CH₃ torsion in methyl cyanoformate: the A–E splitting

The CH₃ group of methyl cyanoformate (SMILES COC(=O)C#N), with the dihedral O–C–O–C near 0°, turns about its C–O bond. In cm⁻¹, on 2π-periodic functions,

H = −5.5 d²/dφ² + V, V = 412(1 − cos 3φ)/2 + 14(1 − cos 6φ)/2.

V was fitted to MP2/def2-TZVP energies along a relaxed scan, and F = 5.5 comes from the reduced moment of inertia; the rounded numbers define H.

H mixes the waves exp(imφ) only within a class of m modulo 3. Let E_A and E_E be the lowest levels for m ≡ 0 and m ≡ 1, and bound δ = E_E − E_A. All claims are about this model, not about experiment.

Bounds, including derived ones, are rounded outwards (lower ones down, upper ones up). Widths, ratios and the difference of two Ritz values come from the printed numbers.

With c = cos 3φ, V = 220 − 206c − 14c² ≥ 0. The positive function exp(bc) has local energy Hψ/ψ = V + 49.5(bc − b²(1 − c²)). At b = 1.4 that is 122.98 − 136.7c + 83.02c², least at c = 0.823, so by Barta's inequality both levels are at least 66.70.

In plane waves the diagonal is 5.5m² + 213, and m is coupled to m ± 3 by −103 and to m ± 6 by −3.5. For E_E keep the 5 waves m = −5, −2, 1, 4, 7, whose diagonal entries are 350.5, 235, 218.5, 301, 482.5. The lowest eigenvector of this block is about (0.227, 0.587, 0.681, 0.361, 0.097), and gives E_E ≤ 73.49.

Since V ≥ 0 and E_E ≤ 73.5, on the omitted waves H − E_E is at least the diagonal matrix 5.5m² − 73.5, which is 278.5 at m = −8, 476.5 at m = 10, 592 at m = −11 and 856 at m = 13, and larger beyond. Eliminating them (a Schur complement) therefore takes at most Σₘ H_am H_mb/(5.5m² − 73.5) from the block, as a matrix in a and b. The corners lose 103²/278.5 + 3.5²/592 = 38.114 at m = −5 and 103²/476.5 + 3.5²/856 = 22.279 at m = 7; the off-diagonal entries beside them lose 1.29 and 0.757, and the diagonal loses 0.0440 at m = −2 and 0.0257 at m = 4. With 70.52 subtracted from its diagonal, the lowered block has the positive pivots 241.9, 119.5, 56.50, 31.26, 0.12. So E_E ≥ 70.52.

Keeping more waves of least |m| in each class gives:

waves | E_A | E_E | δ | width/final δ | time
1 | ≤ 213.0 | ≤ 218.5 | no bound | – | 1 ms
3 | [34, 89] | [−51, 92] | [−140, 58] | 22000 | 9 ms
5 | [71.15, 72.92] | [70.52, 73.49] | [−2.4, 2.4] | 520 | 20 ms
7 | [71.795, 71.837] | [71.793, 71.875] | [−0.05, 0.08] | 14 | 30 ms
9 | [71.80484, 71.80535] | [71.8138, 71.8151] | [0.0084, 0.0103] | 0.21 | 40 ms
11 | [71.8049210, 71.8049247] | [71.814076, 71.814087] | [0.009151, 0.009166] | 0.0016 | 70 ms
13 | [71.804921431, 71.804921448] | [71.814077885, 71.814077938] | [0.009156437, 0.009156507] | 7.6×10⁻⁶ | 90 ms

With 1 wave the omitted floor, 49.5 at |m| = 3, is not above the rounded upper bound 213, so E_A has no Schur bound. Barta's bound misses E_A by 5.1, or 560 times δ, and the Schur bound overtakes it with 5 waves. The two levels' brackets separate with 9 waves. The difference of two Ritz values is no bound: with 7 waves it is 0.038. For methyl cyanoformate the splitting is 274.50 to 274.51 MHz, 0.00166 of the free rotor's value 5.5 cm⁻¹.

Changing one thing at a time:

change | waves | E_A | δ | lower end/0.009156437
CD₃ (F = 2.91) | 17 | [53.099, 53.100] | [9.699×10⁻⁵, 9.700×10⁻⁵] | 0.0106
CT₃ (F = 2.05) | 19 | [44.875, 44.876] | [4.039×10⁻⁶, 4.040×10⁻⁶] | 0.000441
cos 6φ term dropped | 13 | [68.147, 68.148] | [0.0103962, 0.0103963] | 1.14
coefficient 412 lowered to 350 | 13 | [66.404, 66.405] | [0.01980, 0.01981] | 2.16
coefficient 412 raised to 470 | 13 | [76.511, 76.512] | [0.004644, 0.004645] | 0.507

Without the term in cos 6φ H is Mathieu's operator with q = 412/49.5 ≈ 8.32323. The deep-well formula 297·√(2/π)·q^(3/4)·exp(−4√q) gives 0.01130, which is 1.09 times the certified 0.0103962.

Gaps and ratios use the printed bounds unless stated. Intermediate decimals and uncertified values are each rounded from full precision. The final splitting is the row with 13 waves.